At which order in the interaction does each density-matrix bound fail? Formyl fluoride (CHOF), (6e, 6o)

The model geometry is planar Cs, with these bond lengths in Å: C–F 1.33; C–O 1.18; C–H 1.11. Angles: O–C–F 123°, H–C–F 110°. H is the Coulomb Hamiltonian of 6 electrons in the 6 active orbitals of a ¹A′ CASSCF/cc-pVDZ solution, with 9 inner orbitals (8 a′, 1 a″) kept full. The orbitals listed are the canonical Hartree–Fock orbitals of this H. This finite model is defined by its integrals in double precision, and its lower bounds say nothing about the continuum.

Orbitals (Cs labels; main atomic weights):
1 (a′): σ(C–O); O 2p 58%, C 2s 22%
2 (a′): σ(C–H); C 2p 40%, H 1s 39%
3 (a″): π(C–O); O 2p 67%, C 2p 31%
4 (a″): π*(C–O); C 2p 60%, O 2p 31%
5 (a′): σ*(C–H); H 1s 50%, C 2s 30%
6 (a′): σ*(C–O); C 2p 35%, O 2p 21%, O 2s 14%, non-valence 12%

The determinant Φ with occupations |222000⟩ lies at −212.7602 hartree. E is H's lowest singlet eigenvalue, in millihartree (mEh) from there, and −E will be called the correlation energy. Now let F be Φ's Fock operator and H(λ) = F + λ(H − F), with integrals again in double precision. E(λ) is its lowest singlet eigenvalue minus ⟨Φ|H(λ)|Φ⟩. How do the lower bounds on E(λ)/λ² depend on λ?

Energy bounds are rounded outwards (lower ones down, upper ones up). The gaps and percentages that follow come from the printed numbers.

⟨H⟩ is linear in the one- and two-electron density matrices (the moments), so its minimum under conditions that every state obeys is a lower bound, here certified in interval arithmetic. The minimizing moments are called the optimum. With annihilators a, occupations n = a†a and their total N, ⟨B†B⟩ ≥ 0 for any linear combination B of monomials aa (D), a†a† (Q) or a†a (G). For aaa (T1) or a†aa (T2), the three-electron terms cancel in ⟨B†B + BB†⟩ ≥ 0. The moments are spin-invariant, and obey the sum rules ⟨X(N − 6)⟩ = ⟨XS_z⟩ = 0 for X = 1 or a†a.

The orbital energies are −1007, −727, −565, 318, 615, 1088 mEh. As λ → 0, E/λ² tends to the MP2 energy. In it, moving electrons i,j → a,b gives −c(x² + y² − xy)/Δ, with the repulsion integrals x = (i,a|j,b) and y = (i,b|j,a), the rise Δ in orbital energies, and c = 1, 2 or 4 orderings of the indices. The largest terms are:
3,3 → 4,4: (3,4|3,4) = 182, so −182²/1766 = −18.8
1,3 → 4,6: (1,4|3,6) = −26 and (1,6|3,4) = −129, so −4×(26² + 129² − 26×129)/2978 = −18.8
2,2 → 5,5: (2,5|2,5) = 148, so −148²/2684 = −8.2
2,3 → 4,6: (2,4|3,6) = −2 and (2,6|3,4) = −68, so −4×(2² + 68² − 2×68)/2698 = −6.7
1,1 → 6,6: (1,6|1,6) = 152, so −152²/4190 = −5.5
1,3 → 4,5: (1,4|3,5) = −18 and (1,5|3,4) = −53, so −4×(18² + 53² − 18×53)/2505 = −3.5
1,2 → 6,6: (1,6|2,6) = 68, so −2×68²/3910 = −2.4
From unrounded integrals, all terms add up to −71.47 (uncertified).

Bounds on E/λ², from above by the numerically exact full-CI state Ψ, with each gap as a share of that correlation energy. Pauli caps each spin orbital at one electron, and – was not solved.
λ | weight of Φ | upper | D+Pauli | DQ | DG | DQG | DQG+T1 | DQG+T1+T2
1/32 | 0.99997 | −71.8812 | −28879 (40076%) | −259.4 (261%) | −76.24 (6.1%) | −74.45 (3.6%) | −72.0362 (0.22%) | –
1/16 | 0.99989 | −72.3010 | −14828 (20409%) | −259.8 (259%) | −76.71 (6.1%) | −74.91 (3.6%) | −72.4568 (0.22%) | –
1/8 | 0.9995 | −73.1625 | −7830 (10602%) | −260.7 (256%) | −77.69 (6.2%) | −75.87 (3.7%) | −73.3251 (0.22%) | −73.1631 (0.00082%)
1/4 | 0.9980 | −74.9809 | −4358 (5712%) | −263.1 (251%) | −79.78 (6.4%) | −77.93 (3.9%) | −75.1795 (0.26%) | −74.9840 (0.0041%)
1/2 | 0.9911 | −79.0706 | −2629 (3225%) | −271.7 (244%) | −84.59 (7.0%) | −82.68 (4.6%) | −79.442 (0.47%) | −79.0915 (0.026%)
1 | 0.952 | −89.9778 | −1739 (1833%) | −311 (246%) | −97.88 (8.8%) | −95.95 (6.6%) | −91.173 (1.3%) | −90.1482 (0.19%)
2 | 0.461 | −145.448 | −1289 (786%) | −705 (385%) | −158.88 (9.2%) | −155.67 (7.0%) | −148.76 (2.3%) | −146.380 (0.64%)
−1/2 | 0.9941 | −65.6655 | −2893 (4306%) | −258.0 (293%) | −69.47 (5.8%) | −67.89 (3.4%) | −66.014 (0.53%) | −65.6706 (0.0078%)
−1 | 0.980 | −61.0001 | −1859 (2948%) | −262 (330%) | −64.71 (6.1%) | −63.34 (3.8%) | −61.750 (1.2%) | −61.0246 (0.040%)
seconds at λ = 1 | – | – | 0.08 | 0.09 | 0.1 | 0.2 | 0.3 | 1.1

If a gap in E goes as λᵖ, then doubling λ multiplies the gap in E/λ² by 2ᵖ⁻².
conditions | λ | p
D+Pauli | 1/32 to 1/16 | 2 + log₂(14755.699/28807.1188) = 1.0
DQ | 1/32 to 1/16 | 2 + log₂(187.499/187.5188) = 2.0
DG | 1/32 to 1/16 | 2 + log₂(4.409/4.3588) = 2.0
DQG | 1/32 to 1/16 | 2 + log₂(2.609/2.5688) = 2.0
DQG+T1 | 1/32 to 1/16 | 2 + log₂(0.1558/0.1550) = 2.0
DQG+T1+T2 | 1/4 to 1/2 | 2 + log₂(0.0209/0.0031) = 4.8
To judge by these couplings: D+Pauli fails already at first order; DQ, DG, DQG and DQG+T1 get the second-order (MP2) term wrong; DQG+T1+T2 has an error that falls much faster than λ².

An eigenvalue is the least value of a condition's mean square over B with coefficients of norm 1. These are uncertified, like the moments below (– if above −10⁻⁵).
λ | 1/8 | 1/4 | 1/2 | 1 | 2 | −1/2 | −1
G at the DQ optimum | −0.0088 | −0.037 | −0.16 | −0.63 | −2.0 | −0.11 | −0.34
T1 at the DQG optimum | −0.00003 | −0.00014 | −0.00074 | −0.0046 | −0.034 | −0.00039 | −0.0013
T2 at the DQG optimum | −0.00005 | −0.00022 | −0.0010 | −0.0060 | −0.057 | −0.00068 | −0.0022

At λ = 1/4, the DQ optimum violates G, for example on orbitals 2 [σ(C–H)] and 5 [σ*(C–H)]. Take B₁ = a†₅↓a₂↓ and B₂ = a†₂↑a₅↑.
rounded mean of | Ψ | DQ
B₁†B₁ = n₂↓(1−n₅↓) = n₂↓ − n₂↓n₅↓ | 0.9995 | 0.9967
B₂†B₂ = (1−n₂↑)n₅↑ = n₅↑ − n₂↑n₅↑ | 0.0003 | 0.0006
B₁†B₂ = a†₂↓a₅↓a†₂↑a₅↑ = a†₂↑a†₂↓a₅↓a₅↑ | −0.0151 | −0.0480
In the last column the cross term's size exceeds the Cauchy–Schwarz limit √(0.9967×0.0006) = 0.0245. For B = B₁ + 14B₂, ⟨B†B⟩ = 0.9967 + 196×0.0006 − 28×0.0480 = −0.2297, against 0.6355 in Ψ.

At λ = 1/4, the DQG optimum violates T1, for example on orbitals 2 [σ(C–H)], 3 [π(C–O)], 4 [π*(C–O)] and 5 [σ*(C–H)]. Take B₁ = a₅↑a₃↓a₃↑ and B₂ = a₄↑a₃↑a₂↓ (braces are anticommutators).
rounded mean of | Ψ | DQG
{B₁†, B₁} = n₃↑n₃↓n₅↑ + (1−n₃↑)(1−n₃↓)(1−n₅↑) = 1 − n₃↑ − n₃↓ − n₅↑ + n₃↑n₃↓ + n₃↑n₅↑ + n₃↓n₅↑ | 0.00109 | 0.00097
{B₂†, B₂} = n₂↓n₃↑n₄↑ + (1−n₂↓)(1−n₃↑)(1−n₄↑) | 0.00003 | −0.00001
{B₁†, B₂} = −[n₃↑ + (1−n₃↑)]a†₃↓a†₅↑a₄↑a₂↓ = −a†₃↓a†₅↑a₄↑a₂↓ | 0.00007 | 0.00018
The last column's −0.00001 for B₂ is already impossible, and the cross term makes it worse. For B = B₁ − 4B₂, ⟨B†B + BB†⟩ = 0.00097 − 16×0.00001 − 8×0.00018 = −0.00063, against 0.00101 in Ψ.

At λ = 1/4, the DQG optimum violates T2, for example on orbitals 1 [σ(C–O)], 2 [σ(C–H)] and 6 [σ*(C–O)]. Take B₁ = a†₂↓a₆↑a₁↑ and B₂ = a†₂↓a₆↑a₂↑.
rounded mean of | Ψ | DQG
{B₁†, B₁} = n₁↑(1−n₂↓)n₆↑ + (1−n₁↑)n₂↓(1−n₆↑) = n₂↓ − n₁↑n₂↓ + n₁↑n₆↑ − n₂↓n₆↑ | 0.00011 | 0.00011
{B₂†, B₂} = n₂↑(1−n₂↓)n₆↑ + (1−n₂↑)n₂↓(1−n₆↑) | 0.00004 | −0.00002
{B₁†, B₂} = [(1−n₂↓)n₆↑ − n₂↓(1−n₆↑)]a†₁↑a₂↑ = −(n₂↓ − n₆↑)a†₁↑a₂↑ | −0.00005 | −0.00009
The last column's −0.00002 for B₂ is already impossible, and the cross term makes it worse. For B = B₁ + B₂, ⟨B†B + BB†⟩ = 0.00011 − 0.00002 − 2×0.00009 = −0.00009, against 0.00005 in Ψ.

At λ = 2, the DQ optimum violates G, for example on orbitals 3 [π(C–O)] and 4 [π*(C–O)]. For B = a†₃↑a₄↑, B†B = (1−n₃↑)n₄↑ = n₄↑ − n₃↑n₄↑ has the mean 0.323 in Ψ, but −0.500 in that optimum.

At λ = −1, the DG optimum violates Q, for example on orbitals 2 [σ(C–H)], 3 [π(C–O)] and 4 [π*(C–O)]. Take B₁ = a†₄↑a†₄↓, B₂ = a†₃↑a†₃↓ and B₃ = a†₂↑a†₂↓.
rounded mean of | Ψ | DG
B₁†B₁ = (1−n₄↑)(1−n₄↓) = 1 − n₄↑ − n₄↓ + n₄↑n₄↓ | 0.9843 | 0.9845
B₂†B₂ = (1−n₃↑)(1−n₃↓) = 1 − n₃↑ − n₃↓ + n₃↑n₃↓ | 0.0068 | 0.0076
B₃†B₃ = (1−n₂↑)(1−n₂↓) = 1 − n₂↑ − n₂↓ + n₂↑n₂↓ | 0.0022 | 0.0026
B₁†B₂ = a₄↓a₄↑a†₃↑a†₃↓ = a†₃↑a†₃↓a₄↓a₄↑ | 0.0810 | 0.0864
B₁†B₃ = a₄↓a₄↑a†₂↑a†₂↓ = a†₂↑a†₂↓a₄↓a₄↑ | 0.0103 | 0.0187
B₂†B₃ = a₃↓a₃↑a†₂↑a†₂↓ = a†₂↑a†₂↓a₃↓a₃↑ | 0.0011 | −0.0003
For B = B₁ − 9B₂ − 5B₃, the last column gives ⟨B†B⟩ = 0.9845 + 81×0.0076 + 25×0.0026 − 18×0.0864 − 10×0.0187 − 90×0.0003 = −0.1041, against 0.1281 in Ψ.

The DQ gap is 28 times the DG gap with repulsion (λ = 1), and 54 times it with attraction (λ = −1).